Three-index conditions on a few orbitals: BeBr, (9e, 8o)

The bond length is set to 1.99 Å. H is the Coulomb Hamiltonian of 9 electrons in the 8 natural orbitals of a ²A₁ CASSCF/cc-pVDZ solution, with 15 inner orbitals (8 a₁, 1 a₂, 3 b₁, 3 b₂) kept full. This finite model is defined by its integrals in double precision, and its lower bounds say nothing about the continuum.

Orbitals (C2v labels; main atomic weights; outer means beyond the valence shells):
1 (a₁): Br 4sσ
2 (b₁), 3 (b₂): Br 4pπ
4 (a₁): σ on Br; Br 4p 82%, Be 2s 8%
5 (a₁): σ on Be; Be 2s 72%, Be 2p 23%
6 (a₁): partly outer Br dσ
7 (b₁), 8 (b₂): outer Br dπ

The determinant Φ with occupations |22221000⟩ and unpaired spins up lies at −2587.0526 hartree. E is H's lowest doublet eigenvalue, in millihartree (mEh) from there, and −E will be called the correlation energy. On which orbitals must T1 and T2′ be imposed to mend the DQG lower bound?

Energy bounds are rounded outwards (lower ones down, upper ones up). The gaps and percentages that follow come from the printed numbers.

⟨H⟩ is linear in the one- and two-electron density matrices (the moments), so its minimum under conditions that every state obeys is a lower bound, here certified in interval arithmetic. The minimizing moments are called the optimum. With annihilators a, occupations n = a†a and their total N, ⟨B†B⟩ ≥ 0 for any linear combination B of monomials aa (D), a†a† (Q) or a†a (G). For aaa (T1) or a†aa (T2), the three-electron terms cancel in ⟨B†B + BB†⟩ ≥ 0. T2′ is ⟨B†B + CC†⟩ ≥ 0, where C is of type a†aa and B adds single annihilators to it. With S_z = S = 1/2, the sum rules are ⟨X(N↑ − 5)⟩ = ⟨X(N↓ − 4)⟩ = ⟨XS₊⟩ = 0 for X = 1 or a†a.

Full CI (616 ²A₁ functions) gives a state Ψ with the leading weights |22221000⟩ 0.971, |21211110⟩ 0.0052, |22111101⟩ 0.0052, |22201200⟩ 0.0035, |21121011⟩ 0.0033, |20221020⟩ 0.0022 and occupations 1.999, 1.986, 1.986, 1.973, 1.000, 0.021, 0.018, 0.018. Ψ proves E ≤ −48.3642 and is numerically exact, so a lower bound's gap to that is its own slack. DQG gives E ≥ −53.25 in 0.9 s, a gap of 4.8858 mEh, or 10% of the correlation energy.

Restricted to k orbitals, T1 and T2′ are matrices with one row for each operator, or C(2k,3) + 2k C(2k,2) + 2k rows. The DQG optimum, with (uncertified) occupations 1.998, 1.981, 1.981, 1.974, 1.001, 0.025, 0.020, 0.020, violates them by over 10⁻⁵ on 16 of the 28 pairs, 53 of the 56 triples and 70 of the 70 quadruples of orbitals. An eigenvalue is the least value of a condition's mean square over B with coefficients of norm 1. Each line below adds the conditions on one of the most violated sets to DQG, or on all sets of a size at once, as separate matrices.
orbitals | rows | lowest eigenvalue | E ≥ | DQG gap closed
{4,6} | 32 | −0.0010 | −53.09 | 3.3%
{2,7} | 32 | −0.00084 | −53.17 | 1.6%
{2,7,8} | 116 | −0.0023 | −52.87 | 7.8%
{3,7,8} | 116 | −0.0023 | −52.87 | 7.8%
{2,4,7} | 116 | −0.0022 | −52.85 | 8.2%
{2,4,6,7} | 288 | −0.0052 | −52.27 | 20%
{3,4,6,8} | 288 | −0.0052 | −52.27 | 20%
{2,3,7,8} | 288 | −0.0047 | −51.90 | 28%
{2,4,6,8} | 288 | −0.0034 | −52.79 | 9.4%
all pairs | 896 | – | −52.95 | 6.1%
all triples | 6496 | – | −51.55 | 35%

Now grow the best of those quadruples, 2, 3 [Br 4pπ] and 7, 8 [outer Br dπ], by adding each time the orbital that exposes the lowest eigenvalue. The DQG optimum violates T1 on the set. Take B₁ = a₇↓a₃↓a₃↑ and B₂ = a₈↑a₃↓a₂↓ (braces are anticommutators).
rounded mean of | Ψ | DQG
{B₁†, B₁} = n₃↑n₃↓n₇↓ + (1−n₃↑)(1−n₃↓)(1−n₇↓) = 1 − n₃↑ − n₃↓ − n₇↓ + n₃↑n₃↓ + n₃↑n₇↓ + n₃↓n₇↓ | 0.0098 | 0.0085
{B₂†, B₂} = n₂↓n₃↓n₈↑ + (1−n₂↓)(1−n₃↓)(1−n₈↑) | 0.0062 | 0.0016
{B₁†, B₂} = [n₃↓ + (1−n₃↓)]a†₃↑a†₇↓a₈↑a₂↓ = a†₃↑a†₇↓a₈↑a₂↓ | −0.0049 | −0.0059
In the last column the cross term's size exceeds the Cauchy–Schwarz limit √(0.0085×0.0016) = 0.0037. For B = B₁ + 2B₂, ⟨B†B + BB†⟩ = 0.0085 + 4×0.0016 − 4×0.0059 = −0.0087, against 0.0150 in Ψ.
The DQG optimum violates T2′ on the set. Take B₁ = a†₈↓a₇↓a₃↑ and B₂ = a†₈↓a₈↑a₂↓.
rounded mean of | Ψ | DQG
{B₁†, B₁} = n₃↑n₇↓(1−n₈↓) + (1−n₃↑)(1−n₇↓)n₈↓ = n₈↓ + n₃↑n₇↓ − n₃↑n₈↓ − n₇↓n₈↓ | 0.0096 | 0.0081
{B₂†, B₂} = n₂↓n₈↑(1−n₈↓) + (1−n₂↓)(1−n₈↑)n₈↓ | 0.0042 | 0.0018
{B₁†, B₂} = [(1−n₈↓) + n₈↓]a†₃↑a†₇↓a₈↑a₂↓ = a†₃↑a†₇↓a₈↑a₂↓ | −0.0049 | −0.0059
In the last column the cross term's size exceeds the Cauchy–Schwarz limit √(0.0081×0.0018) = 0.0038. For B = B₁ + 2B₂, ⟨B†B + BB†⟩ = 0.0081 + 4×0.0018 − 4×0.0059 = −0.0083, against 0.0068 in Ψ. With 288 rows on {2,3,7,8} (1.3 s), E ≥ −51.90: 28% of the DQG gap is closed.

Adding orbital 1, 4, 5 or 6 would expose an eigenvalue of −0.00052, −0.0021, −0.00021 or −0.0028, so 6 [partly outer Br dσ] is next. The previous optimum violates T1 on the enlarged set. Take B₁ = a₆↓a₆↑a₂↓ and B₂ = a₇↓a₇↑a₂↓.
rounded mean of | Ψ | optimum
{B₁†, B₁} = n₂↓n₆↑n₆↓ + (1−n₂↓)(1−n₆↑)(1−n₆↓) = 1 − n₂↓ − n₆↑ − n₆↓ + n₂↓n₆↑ + n₂↓n₆↓ + n₆↑n₆↓ | 0.0083 | 0.0077
{B₂†, B₂} = n₂↓n₇↑n₇↓ + (1−n₂↓)(1−n₇↑)(1−n₇↓) | 0.0027 | 0.0018
{B₁†, B₂} = [n₂↓ + (1−n₂↓)]a†₆↑a†₆↓a₇↓a₇↑ = a†₆↑a†₆↓a₇↓a₇↑ | 0.0039 | 0.0042
In the last column the cross term's size exceeds the Cauchy–Schwarz limit √(0.0077×0.0018) = 0.0037. For B = B₁ − 2B₂, ⟨B†B + BB†⟩ = 0.0077 + 4×0.0018 − 4×0.0042 = −0.0019, against 0.0035 in Ψ.
The previous optimum violates T2′ on the enlarged set. Take B₁ = a†₇↑a₆↓a₂↓ and B₂ = a†₆↑a₇↓a₂↓.
rounded mean of | Ψ | optimum
{B₁†, B₁} = n₂↓n₆↓(1−n₇↑) + (1−n₂↓)(1−n₆↓)n₇↑ = n₇↑ + n₂↓n₆↓ − n₂↓n₇↑ − n₆↓n₇↑ | 0.0093 | 0.0087
{B₂†, B₂} = n₂↓(1−n₆↑)n₇↓ + (1−n₂↓)n₆↑(1−n₇↓) | 0.0027 | 0.0010
{B₁†, B₂} = −[n₂↓ + (1−n₂↓)]a†₆↑a†₆↓a₇↓a₇↑ = −a†₆↑a†₆↓a₇↓a₇↑ | −0.0039 | −0.0042
In the last column the cross term's size exceeds the Cauchy–Schwarz limit √(0.0087×0.0010) = 0.0029. For B = B₁ + 2B₂, ⟨B†B + BB†⟩ = 0.0087 + 4×0.0010 − 4×0.0042 = −0.0041, against 0.0045 in Ψ. With 580 rows on {2,3,6,7,8} (1.5 s), E ≥ −51.36: 39% of the DQG gap is closed.

Adding orbital 1, 4 or 5 would expose an eigenvalue of −0.00064, −0.0052 or −0.00093, so 4 [σ on Br] is next. The previous optimum violates T1 on the enlarged set. Take B₁ = a₇↓a₇↑a₆↑, B₂ = a₈↓a₈↑a₆↑ and B₃ = a₆↑a₄↓a₄↑.
rounded mean of | Ψ | optimum
{B₁†, B₁} = n₆↑n₇↑n₇↓ + (1−n₆↑)(1−n₇↑)(1−n₇↓) = 1 − n₆↑ − n₇↑ − n₇↓ + n₆↑n₇↑ + n₆↑n₇↓ + n₇↑n₇↓ | 0.9789 | 0.9801
{B₂†, B₂} = n₆↑n₈↑n₈↓ + (1−n₆↑)(1−n₈↑)(1−n₈↓) | 0.9789 | 0.9801
{B₃†, B₃} = n₄↑n₄↓n₆↑ + (1−n₄↑)(1−n₄↓)(1−n₆↑) | 0.0053 | 0.0032
{B₁†, B₂} = [n₆↑ + (1−n₆↑)]a†₇↑a†₇↓a₈↓a₈↑ = a†₇↑a†₇↓a₈↓a₈↑ | 0.0027 | 0.0028
{B₁†, B₃} = [n₆↑ + (1−n₆↑)]a†₇↑a†₇↓a₄↓a₄↑ = a†₇↑a†₇↓a₄↓a₄↑ | −0.0452 | −0.0513
{B₂†, B₃} = [n₆↑ + (1−n₆↑)]a†₈↑a†₈↓a₄↓a₄↑ = a†₈↑a†₈↓a₄↓a₄↑ | −0.0452 | −0.0513
For B = B₁ + B₂ + 14B₃, the last column gives ⟨B†B + BB†⟩ = 0.9801 + 0.9801 + 196×0.0032 + 2×0.0028 − 28×0.0513 − 28×0.0513 = −0.2798, against 0.4708 in Ψ.
The previous optimum violates T2′ on the enlarged set. Take B₁ = a†₄↓a₇↓a₆↑ and B₂ = a†₇↑a₆↑a₄↑.
rounded mean of | Ψ | optimum
{B₁†, B₁} = (1−n₄↓)n₆↑n₇↓ + n₄↓(1−n₆↑)(1−n₇↓) = n₄↓ − n₄↓n₆↑ − n₄↓n₇↓ + n₆↑n₇↓ | 0.9758 | 0.9780
{B₂†, B₂} = n₄↑n₆↑(1−n₇↑) + (1−n₄↑)(1−n₆↑)n₇↑ | 0.0034 | 0.0020
{B₁†, B₂} = −[n₆↑ + (1−n₆↑)]a†₇↑a†₇↓a₄↓a₄↑ = −a†₇↑a†₇↓a₄↓a₄↑ | 0.0452 | 0.0513
In the last column the cross term's size exceeds the Cauchy–Schwarz limit √(0.9780×0.0020) = 0.0442. For B = B₁ − 15B₂, ⟨B†B + BB†⟩ = 0.9780 + 225×0.0020 − 30×0.0513 = −0.1110, against 0.3848 in Ψ. With 1,024 rows on {2,3,4,6,7,8} (2.2 s), E ≥ −49.903: 69% of the DQG gap is closed.

Adding orbital 1 or 5 would expose an eigenvalue of −0.0011 or −0.00058, so 1 [Br 4sσ] is next. With 1,652 rows on {1,2,3,4,6,7,8} (4.4 s), E ≥ −49.135: 84% of the DQG gap is closed.

Orbital 5 [σ on Be] comes last. With 2,496 rows on {1,2,3,4,5,6,7,8} (11 s), E ≥ −48.4324: 99% of the DQG gap is closed, and 0.0682 mEh (0.14% of the correlation energy) is left.

So 6 of the 8 orbitals, with 41% of the rows, bring 69% of what all 8 gain.